The saturation field of the spin-2 Heisenberg J₁–J₂ chain with biquadratic exchange

Each site n ∈ ℤ has a spin Sₙ of length 2 (ħ = 1), and

H = H₀ − h Sᶻ_total, with H₀ = Σₙ [−Sₙ·Sₙ₊₁ + 2 Sₙ·Sₙ₊₂ + 0.5 (Sₙ·Sₙ₊₁)² − (Sₙ·Sₙ₊₂)²].

Bracket h_sat, the least h at which the polarized state is a ground state.

Bounds and percentage ranges are rounded outwards (lower ends down, upper ends up). Excesses come from the printed numbers.

The polarized state has ⟨H₀⟩ = −4 + 2 × 4 + 0.5 × 16 − 16 = −4 per site. A magnon (one spin lowered by a step) of momentum k costs h + T(k), with T(k) = 4 + 4 cos k − 8 cos 2k.

With u = cos k, h + T = h − 16u² + 4u + 12. This is h at k = 0 and h − 8 at k = π. Over all k, the largest root in h occurs at k = π. Below it a magnon lowers the energy, so h_sat ≥ h₁ = 8, where h + T = −16(u + 1)(u − 1.25).

N magnons that change H₀ by E prove h_sat ≥ −E/N. A site named twice is lowered twice. On Bloch sums of the magnon pairs S₁S₁, S₁S₃, S₁S₅ and S₁S₇ with momentum π, H₀ changes by [[−16, 2√6, 0, 0], [2√6, −3, −8, 0], [0, −8, 8, −8], [0, 0, −8, 8]], with lowest level at most −17.9612, so h_sat ≥ 8.9806, above h₁. Each row below limits the span from the first magnon to the last, in sites, which cramps the larger N.

N | greatest span | states | momentum | mean span | h_sat ≥ | above h₁?
2 | 48 | 49 | π | 0.3 | 8.9829 | yes
3 | 24 | 325 | 0.5π | 1.2 | 11.9878 | yes
4 | 12 | 455 | 0 | 1.8 | 13.7662 | yes
5 | 8 | 494 | 0.5π | 4.2 | 12.5433 | yes
6 | 6 | 449 | π | 4.7 | 12.6961 | yes

The four magnons favour S₁S₁S₁S₁ (27%), S₁S₁S₁S₃ (17%) and S₁S₃S₃S₃ (17%), with the rest spread over other configurations. A matrix-product state of bond dimension 16 has ⟨H₀⟩ ≤ −15.39207 and ⟨Sᶻ⟩ ≥ 1.23443 per site, which gives h_sat ≥ (−4 + 15.39207)/(2 − 1.23443) ≥ 14.8805.

From above, H is the sum of the translates of

K = −(1/2) (S₁·S₂ + S₂·S₃) + 2 S₁·S₃ + (1/4) [(S₁·S₂)² + (S₂·S₃)²] − (S₁·S₃)² − h[(1/3) (Sᶻ₁ + Sᶻ₂ + Sᶻ₃)],

whose polarized state lies below all its states with 1, 2, 3 and 4 magnons beyond h ≈ 9.000, 13.048, 27.635 and 28.9601 respectively (no larger number needs more than the highest of these), so h_sat ≤ 28.961. Longer runs of sites, and added terms that cancel between translates, give these upper bounds:

cluster | equal shares | best terms added | excess over 14.8805 | time
S₁S₂S₃ | 28.961 | 19.375 | 30% | 0.2 s
S₁…S₄ | 19.349 | 19.307 | 30% | 0.8 s

So 14.8805 ≤ h_sat ≤ 19.307, which exceeds h₁ by 86.0 to 141.4%. The lower bound comes from the matrix-product state, and the upper from the row S₁…S₄, by separate certificates that are not printed.

With coupling g on (Sₙ·Sₙ₊₂)², and 2, 3 and 4 magnons kept within spans of only 32, 16 and 10 sites, which can understate or hide their binding:

g | h₁ | reached at | from 2 to 4 magnons | best upper bound on S₁S₂S₃
−0.25 | 12.5 | cos k = −1/4 | 14.5241 (N = 2) | 16.3944
−0.5 | 8 | k = π | 13.0976 (N = 4) | 16.4757
−1.5 | 8 | k = π | 15.6811 (N = 4) | 24.2612
−2 | 8 | k = π | 17.9700 (N = 4) | 29.2012
−3 | 8 | k = π | 22.9361 (N = 4) | 39.1381